The best shape of cluster for the t–Jz model on a branched chain with three sites per cell at n = 2/3

Spin-½ electrons move on an infinite one-dimensional lattice with sites A, B and C in each cell, and the operators c are projected so that no site is doubly occupied. Each cell's bonds, with the far end's cell offset in brackets, are of two types:
  α: A–C, B–C
  β: C–C(1)
Coordination numbers are 1 for A and B, and 4 for C.

  H = Σ_bonds [−t T_ij + Jz(Sᶻ_i Sᶻ_j − (1/4) n_i n_j)],

with T_ij = Σ_σ (c†_iσ c_jσ + h.c.), n_i = n_i↑ + n_i↓ and S_i the spin at i. Here t = 1 and Jz = 0.3. There are n = 2/3 electrons per site, or 2 per cell, with any magnetization, and e is the ground-state energy per site.

Which of these clusters of seven sites gives the highest lower bound on e? Sites are named by position, so B1 is site B of cell 1.
  (a) A0 C0 C1 C2 C3 C4 C5
  (b) C0 A1 C1 C2 C3 C4 C5
  (c) A0 B0 C0 C1 C2 C3 C4
  (d) A0 C0 C1 C2 A3 C3 C4
  (e) A0 C0 A1 C1 C2 C3 C4
  (f) A0 B0 C0 C1 C2 A3 C3
  (g) A0 B0 C0 A1 C1 A2 C2
  (h) A0 C0 A1 B1 C1 A2 C2
  (i) A0 B0 C0 A1 B1 C1 C2

Bounds are rounded outwards (lower ones down, upper ones up). Gaps come from the printed numbers.

Averaging a ground state over the lattice's symmetries keeps its energy and gives equivalent terms equal means. The equivalent sites are A ~ B. So if a cluster operator h has the same total coefficient, for each type of term, as one cell of H − μ Σ n_i, then 3e − 2μ = ⟨h⟩, which is at least the lowest level λ of h over all sectors of particle number and Sᶻ. Each bound has its own best μ, and a cluster's means refer to a mixture of the lowest states of h with the right density. A cell has two α bonds and one β bond, so with the sites numbered as listed, equal weights are:
cluster | bonds | shape | weight of a bond (α, β) | of a site (A, C)
(a) | α 12, β 23 34 45 56 67 | path | 2, 1/5 | 2, 1/6
(b) | α 23, β 13 34 45 56 67 | tree | 2, 1/5 | 2, 1/6
(c) | α 13 23, β 34 45 56 67 | tree | 1, 1/4 | 1, 1/5
(d) | α 12 56, β 23 34 46 67 | tree | 1, 1/4 | 1, 1/5
(e) | α 12 34, β 24 45 56 67 | tree | 1, 1/4 | 1, 1/5
(f) | α 13 23 67, β 34 45 57 | tree | 2/3, 1/3 | 2/3, 1/4
(g) | α 13 23 45 67, β 35 57 | tree | 1/2, 1/2 | 1/2, 1/3
(h) | α 12 35 45 67, β 25 57 | tree | 1/2, 1/2 | 1/2, 1/3
(i) | α 13 23 46 56, β 36 67 | tree | 1/2, 1/2 | 1/2, 1/3

Upper bounds come from trial states. Uncorrelated sites, filled at random, have energy −1/30. A Fermi sea with one fixed spin direction on each site (a net spin of 0.33 per site) gives e ≤ −0.5455. Matrix-product states of bond dimension 16 and 40 give e ≤ −0.5706 and −0.5713. A gap is the distance from a lower bound to −0.5713, relative to the energy −1/30 + 0.5713 ≈ 0.5380 gained over the uncorrelated sites.

Each bound is at its best μ. N lists the particle numbers in one optimal mixture, with uncertified probabilities.
cluster | equal weights | optimized weights | gap | N | seconds
(a) | −0.7946 | −0.7064 | 25% | 3 (0.14), 4 (0.80), 5 (0.06) | 2
(b) | −0.7813 | −0.6779 | 20% | 3 (0.18), 4 (0.69), 5 (0.13) | 2
(c) | −0.6981 | −0.6370 | 12% | 3 (0.02), 4 (0.77), 5 (0.21) | 1
(d) | −0.7304 | −0.6778 | 20% | 4 (0.87), 5 (0.12), 6 (0.01) | 2
(e) | −0.7312 | −0.6569 | 16% | 3 (0.09), 4 (0.65), 5 (0.26) | 2
(f) | −0.6773 | −0.6364 | 12% | 4 (0.64), 5 (0.36) | 1
(g) | −0.6283 | −0.6183 | 8.7% | 4 (0.46), 5 (0.54) | 0.9
(h) | −0.6161 | −0.5879 | 3.1% | 4 (0.46), 5 (0.54) | 0.8
(i) | −0.6061 | −0.5857 | 2.7% | 4 (0.46), 5 (0.54) | 1

Cluster (i) is best either way. Reweighting helps (b) most, by 0.1034.

The weights of (a), at μ = 0.91, round to
  h = −2 T_12 − 0.67 T_23 − 0.29 T_34 − 0.03 T_45 − 0.01 T_56 + 0.6 Sᶻ_1 Sᶻ_2 + 0.07 Sᶻ_2 Sᶻ_3 + 0.01 Sᶻ_3 Sᶻ_4 + 0.07 Sᶻ_4 Sᶻ_5 + 0.08 Sᶻ_5 Sᶻ_6 + 0.07 Sᶻ_6 Sᶻ_7 − 0.15 n_1 n_2 − 0.1 n_2 n_3 − 0.02 n_3 n_4 + 0.005 n_4 n_5 + 0.02 n_5 n_6 + 0.02 n_6 n_7 − 1.82 n_1 − 0.93 n_2 + 0.12 n_3 − 0.1 n_4 + 0.01 n_5 − 0.01 n_6.
With 0, 1, 2, … electrons the lowest levels are about 0.00, −3.47, −3.917, −3.938, −3.943, −3.941, −3.915, −3.18. The proved minimum gives e ≥ [−3.9434 + 0.91 × 2]/3 = −0.7078. A separate certificate, not shown, has less rounded coefficients, and its own minimum over all particle numbers gives −0.7064.

The weights of (h), at μ = 0.37, round to
  h = −0.25(T_12 + T_67)/2 − 1.75(T_35 + T_45)/2 − (T_25 + T_57)/2 + 0.04(Sᶻ_1 Sᶻ_2 + Sᶻ_6 Sᶻ_7)/2 + 0.56(Sᶻ_3 Sᶻ_5 + Sᶻ_4 Sᶻ_5)/2 + 0.3(Sᶻ_2 Sᶻ_5 + Sᶻ_5 Sᶻ_7)/2 − 0.4(n_1 n_2 + n_6 n_7)/2 + 0.25(n_3 n_5 + n_4 n_5)/2 − 0.075(n_2 n_5 + n_5 n_7)/2 + 0.12(n_1 + n_6)/2 − 0.86(n_3 + n_4)/2 + 0.22(n_2 + n_7)/2 − 0.59 n_5.
The levels are about 0.00, −1.89, −2.40, −2.459, −2.505, −2.503, −2.470, −1.56. The proved minimum gives e ≥ [−2.5047 + 0.37 × 2]/3 ≥ −0.5883. A separate certificate with less rounded coefficients gives −0.5879.

For (i), at μ = 0.39, h is the sum over rows of the coefficient times the average of the operators.
operators | equal share | mean at equal shares (uncertified) | optimized coefficient, rounded
T_ij on α bonds, total −2:
  T_13, T_23 | 1/2 | 0.67 | −0.38
  T_46, T_56 | 1/2 | 0.57 | −1.62
T_ij on β bonds, total −1:
  T_36 | 1/2 | 0.35 | −0.55
  T_67 | 1/2 | 0.61 | −0.45
Sᶻ_i Sᶻ_j on α bonds, total 0.6:
  Sᶻ_1 Sᶻ_3, Sᶻ_2 Sᶻ_3 | 1/2 | −0.06 | 0.01
  Sᶻ_4 Sᶻ_6, Sᶻ_5 Sᶻ_6 | 1/2 | −0.03 | 0.59
n_i n_j on α bonds, total −0.15:
  n_1 n_3, n_2 n_3 | 1/2 | 0.28 | −0.37
  n_4 n_6, n_5 n_6 | 1/2 | 0.30 | 0.22
Sᶻ_i Sᶻ_j on β bonds, total 0.3:
  Sᶻ_3 Sᶻ_6 | 1/2 | −0.01 | 0.17
  Sᶻ_6 Sᶻ_7 | 1/2 | −0.05 | 0.13
n_i n_j on β bonds, total −0.075:
  n_3 n_6 | 1/2 | 0.25 | −0.04
  n_6 n_7 | 1/2 | 0.26 | −0.035
n_i on A and B, total −0.78:
  n_1, n_2 | 1/2 | 0.74 | 0.07
  n_4, n_5 | 1/2 | 0.70 | −0.85
n_i on C, total −0.39:
  n_3 | 1/3 | 0.52 | 0.18
  n_6 | 1/3 | 0.53 | −0.57
  n_7 | 1/3 | 0.64 | 0
The levels are about 0.00, −1.80, −2.32, −2.48, −2.536, −2.537, −2.44, −1.62. The proved minimum gives e ≥ [−2.5375 + 0.39 × 2]/3 ≥ −0.5859. A separate certificate with less rounded coefficients gives −0.5857. Equal weights let ⟨T_67⟩ exceed ⟨T_36⟩ by 0.26, and the optimum brings both to about 0.43.

The gap 0.0144 of (i) splits among the terms of H by the difference of their uncertified means:
term | coefficient per site | mean in the bound | in the best trial state | part of the gap
T_ij on α bonds | −2/3 | 0.6151 | 0.6298 | −0.0098
T_ij on β bonds | −1/3 | 0.4287 | 0.3538 | 0.0250
Sᶻ_i Sᶻ_j on α bonds | 0.2 | −0.0487 | −0.0549 | −0.0012
n_i n_j on α bonds | −0.05 | 0.3081 | 0.3035 | 0.0002
Sᶻ_i Sᶻ_j on β bonds | 0.1 | −0.0110 | −0.0072 | 0.0004
n_i n_j on β bonds | −0.025 | 0.2581 | 0.2676 | −0.0002

Two shapes can share H, each adding its own λ. Pairing (i) with (a), (b), (c), (d), (e), (f), (g) or (h) gains nothing at this precision.

Result: −0.5857 ≤ e ≤ −0.5713, a gap of 2.7%. The lower bound comes from the separate certificate for cluster (i). The best mean-field energy found, −0.5455, is too high by 0.0258 to 0.0402.

With Jz tripled, the optimized bounds become (a) −0.7858, (b) −0.7550, (c) −0.7073, (d) −0.7540, (e) −0.7364, (f) −0.7068, (g) −0.6927, (h) −0.6583 and (i) −0.6566, so the lead is unchanged.